Magnetization steps of spins 1 on a centred wheel with 7 spokes

All 8 sites have spin s = 1. H = Σ J Sᵢ·Sⱼ over 14 bonds:
J = 1 on 1–2, 1–7, 1–8, 2–3, 2–8, 3–4, 3–8, 4–5, 4–8, 5–6, 5–8, 6–7, 6–8, 7–8
Bound the lowest energy E(S) of each total spin. With M the total Sᶻ, which M are provably the ground state's in H − hM?

Bounds on E(S) are rounded outwards (lower ones down, upper ones up). Gaps, steps and percentages come from the printed numbers.

The polarized state has E(8) = 14×1 = 14. A magnon Σ uᵢS⁻ᵢ lowers this by ε if εuᵢ = Σⱼ J sⱼ(uᵢ − uⱼ). Here Σⱼ J sⱼ is 3 on {1…7} and 7 on {8}, which leads to ε(ε − 8)(ε³ − 10ε² + 31ε − 29)² = 0. The largest ε is 8. With each spin split into 2s spins 1/2, magnons are bosons whose hard cores and SᶻSᶻ repulsion (J > 0) only raise the energy, so E(8 − k) ≥ 14 − 8k, and ε is the saturation field. A mode with this ε has u = 1 on {1…7} and −7 on {8}.

For S = 6, split H − 7M into solvable pieces and their symmetry images, whose minima add up to a lower bound. S(A) sums the spins on the sites A, and a ⊗ b → c gives the sizes of two spins and of their sum. M′ is a piece's own M:
  0.875 S₁·S₂ − 1.75M′ is least at 1 ⊗ 1 → 1: 0.875×(−1) − 1.75×1 = −2.625; likewise S₁·S₇, S₂·S₃, S₃·S₄, S₄·S₅, S₅·S₆ and S₆·S₇
  0.1875 S₈·S(1,2,3,4) − 0.75M′ is least at 1 ⊗ 4 → 3: 0.1875×(−5) − 0.75×3 = −3.1875 [7 images]
  0.0625 S(1,2,8)² − 0.25M′ is least at spin 1: 0.0625×2 − 0.25×1 = −0.125; likewise S(1,7,8)², S(2,3,8)², S(3,4,8)², S(4,5,8)², S(5,6,8)² and S(6,7,8)²
Bonds in several pieces get their full J: 0.875 + 0.125 = 1 on 1–2; 4×0.1875 + 2×0.125 = 1 on 1–8 (and bonds equivalent by symmetry). The pieces' fields total 2×1.75 + 4×0.75 + 2×0.25 = 7 on 1…7; 7×0.75 + 7×0.25 = 7 on 8. Subtract the squares' s(s+1) terms, 2.625. The sum is −7×2.625 − 7×3.1875 − 7×0.125 − 2.625 = −44.1875, so at M = S, E(S) ≥ −44.1875 + 7S.

A moment bound minimizes ⟨H⟩ requiring only ⟨O†O⟩ ≥ 0 for spin polynomials O of a given degree (at degree 3, scalars and vectors on connected sites), and that S² acts as S(S+1) in the moments used. From degree 2 it also uses two facts about a sector's lowest state: ⟨[H, Sᵢ·Sⱼ×Sₖ]⟩ = 0, and ⟨[O, [H, O]]⟩ ≥ 0 for O = Σ c Sᵢ·Sⱼ. At S = 6 the sizes are 4 (<0.1 s), 44 (<0.1 s) and 206 (0.2 s) moments. Certified bounds on E(S), with the pieces retuned for each S:
S | multiplets | magnons ≥ | pieces ≥ | degree 1 ≥ | degree 2 ≥ | degree 3 ≥ | trial ≤
7 | 7 | 6.000 | 5.173 | −3.698 | 5.999 | 5.999 | 6.000
6 | 28 | −2.000 | −2.188 | −6.852 | −1.001 | −1.001 | −0.999
5 | 76 | −10.000 | −6.334 | −9.463 | −4.128 | −3.878 | −3.801
4 | 154 | −18.000 | −9.445 | −11.529 | −6.691 | −6.471 | −6.246
3 | 238 | −26.000 | −12.500 | −13.050 | −8.685 | −8.443 | −8.145
2 | 280 | −34.000 | −14.700 | −14.024 | −10.093 | −9.834 | −9.528
1 | 232 | −42.000 | −15.750 | −14.442 | −10.910 | −10.657 | −10.391
0 | 91 | −50.000 | −15.750 | −14.071 | −11.096 | −10.863 | −10.715

Relative to the spectrum's width, about 14 + 10.715 = 24.715, the worst gaps to the trial energies are 159% for magnons (at S = 0), 22% for pieces (at S = 1), 39% for degree 1 (at S = 7), 2.3% for degree 2 (at S = 2) and 1.2% for degree 3 (at S = 2).

M = S is lowest wherever its trial energy − hS is below the lower bound − hS′ of every other spin S′. That proves these steps below saturation:
  M = 0 between h = 0 and −10.657 + 10.715 = 0.058
  M = 1 between h = −10.391 + 10.863 = 0.472 and −9.834 + 10.391 = 0.557
  M = 4 between h = −6.246 + 8.443 = 2.197 and −3.878 + 6.246 = 2.368
  M = 5 between h = −3.801 + 6.471 = 2.67 and −1.001 + 3.801 = 2.8
  M = 6 between h = −0.999 + 3.878 = 2.879 and 6 + 0.999 = 6.999
  M = 7 between h = 6 + 1.001 = 7.001 and 14 − 6 = 8
The widest of these, at 3/4 of the full M, spans 52% of the saturation field. The table leaves M = 2 and 3 undecided.